Completing the square for H₅⁴⁺ as a piece of the face-centred cubic lattice

Nuclei 1–5, each of charge 1, are fixed at (0,0,1), (1,0,0), (1,0,2), (1,2,2) and (2,1,2), in units of 1.5/√2. An electron in ℝ³, at distances r₁, …, r₅ from them, has H = −½Δ − 1/r₁ − … − 1/r₅ in atomic units. We bound its ground energy E from below by an inequality that holds point by point.

Bounds are rounded outwards (lower ones down, upper ones up), and the proved floor on W also leaves a small margin. Gaps, and the percentages of them closed, come from the printed numbers.

For any real vector field F, ‖∇ψ + Fψ‖² ≥ 0 shows that E is at least the infimum of W = V + ½div F − ½|F|², V being H's potential. With unit vectors uᵢ pointing away from the nuclei, div uᵢ = 2/rᵢ. So F = u₁ + u₂ + u₃ + u₄ + u₅ cancels V exactly, but reaches |F| = 5 far away and proves only E ≥ −12.5.

The point group C₂ makes the sites within {1,5} and {2,4} equivalent. The distances are
site | to 1 | to 2 | to 3 | to 4 | to 5
1 | 0 | 1.5 | 1.5 | 2.60 | 2.60
2 | 1.5 | 0 | 2.12 | 3 | 2.60
3 | 1.5 | 2.12 | 0 | 2.12 | 1.5

Keep those cusps but let F = Σ fᵢuᵢ weaken with tᵢ = rᵢ/(rᵢ + 1.5). Then V + ½div F = Σ [(fᵢ − Zᵢ)/rᵢ + ½uᵢ·∇fᵢ], Zᵢ being the charges. Tuning the coefficients, and then searching among round ones nearby, gives
f₁ = 1 − 2.3t₁ − 2.4t₁² + 1.1t₁t₂ + 0.8t₁t₃ + 0.7t₁t₄ + 1.1t₁t₅,
f₂ = 1 − 0.6t₂ − 1.4t₂² + 0.7t₂t₁ + 0.3t₂t₃ − 0.2t₂t₅,
f₃ = 1 − 2.4t₃ − 1.6t₃² + 1.6t₃(t₁+t₅) + 1.2t₃(t₂+t₄),
and the others by symmetry. Far away every t is 1, so Σ fᵢ = 2×0 + 2×(−0.2) + 2.6 = 2.2 and W = −2.42. At some nearer points, in floating point, with W from the two rounded columns before it:
point | all tᵢ | all fᵢ | V + ½div F | ½F² | W
centroid | 0.47 0.52 0.38 0.52 0.47 | 0.22 0.49 0.90 0.49 0.22 | −2.895 | 0.172 | −3.067
midway 1–2 | 0.33 0.33 0.53 0.64 0.62 | 0.61 0.73 0.71 0.37 −0.29 | −2.570 | 0.230 | −2.800
midway 1–3 | 0.33 0.53 0.33 0.60 0.57 | 0.60 0.41 0.95 0.40 −0.14 | −2.688 | 0.113 | −2.801
midway 2–3 | 0.41 0.41 0.41 0.61 0.55 | 0.39 0.64 0.88 0.37 −0.03 | −2.753 | 0.208 | −2.961
midway 1–5 | 0.46 0.53 0.33 0.53 0.46 | 0.22 0.47 0.94 0.47 0.22 | −2.905 | 0.135 | −3.040
At a nucleus W stays finite, but can depend on the direction of approach: −2.73 ± 0.10 at 1, −2.81 ± 0.16 at 2 and −2.62 ± 0.28 at 3. The lowest value that a search finds is −3.080, at the distances 1.7, 2.4, 0.35, 2.4, 1.7 from the nuclei. Points prove nothing between them, so interval arithmetic covers space, up to symmetry, with about 80000 boxes, and proves W ≥ −3.09 in all of them and beyond. Hence E ≥ −3.09.

W is concave in the coefficients, so tuning them is a convex problem. The proved floors below come from unrounded coefficients, tuned with a penalty on their size and a margin far away to spare boxes; the last column is the optimum without those, on sample points and uncertified. If ten million boxes give no proof, the penalty is raised, and the table counts only the last try. Gaps are measured from the top of −2.9468 ≤ E ≤ −2.9419, which 11 Sturmian shells give in 1.4 s.
terms in fᵢ | coefficients | E ≥ | gap/(−E) | boxes | time | optimum
tᵢ | 3 | −4.59 | 56% | 3000 | 0.3 s | −4.57
up to tᵢ² | 6 | −4.29 | 46% | 10000 | 0.2 s | −4.23
up to tᵢ⁴ | 12 | −3.36 | 14% | 100000 | 0.5 s | −3.33
up to tᵢ², tᵢtⱼ | 16 | −3.07 | 4.4% | 200000 | 1.1 s | −3.05
up to tᵢ³, tᵢtⱼ | 19 | −3.003 | 2.1% | 2000000 | 6.6 s | −3.002
up to tᵢ⁴, tᵢtⱼ, tᵢ²tⱼ, tᵢtⱼ² | 42 | −2.975 | 1.1% | 3000000 | 12 s | −2.972

From the optimum −4.23, two more powers of tᵢ close 70% of the gap, and the products tᵢtⱼ instead close 92%. Leaving out one product and its symmetric partners lowers the optimum −3.05 to −3.08 for t₁t₃ (1.5 apart), but widens the fourth row's optimal gap by under a fifth for t₁t₂ (1.5 apart), t₁t₄ (2.60 apart), t₁t₅ (2.60 apart), t₂t₃ (2.12 apart) or t₂t₄ (3 apart).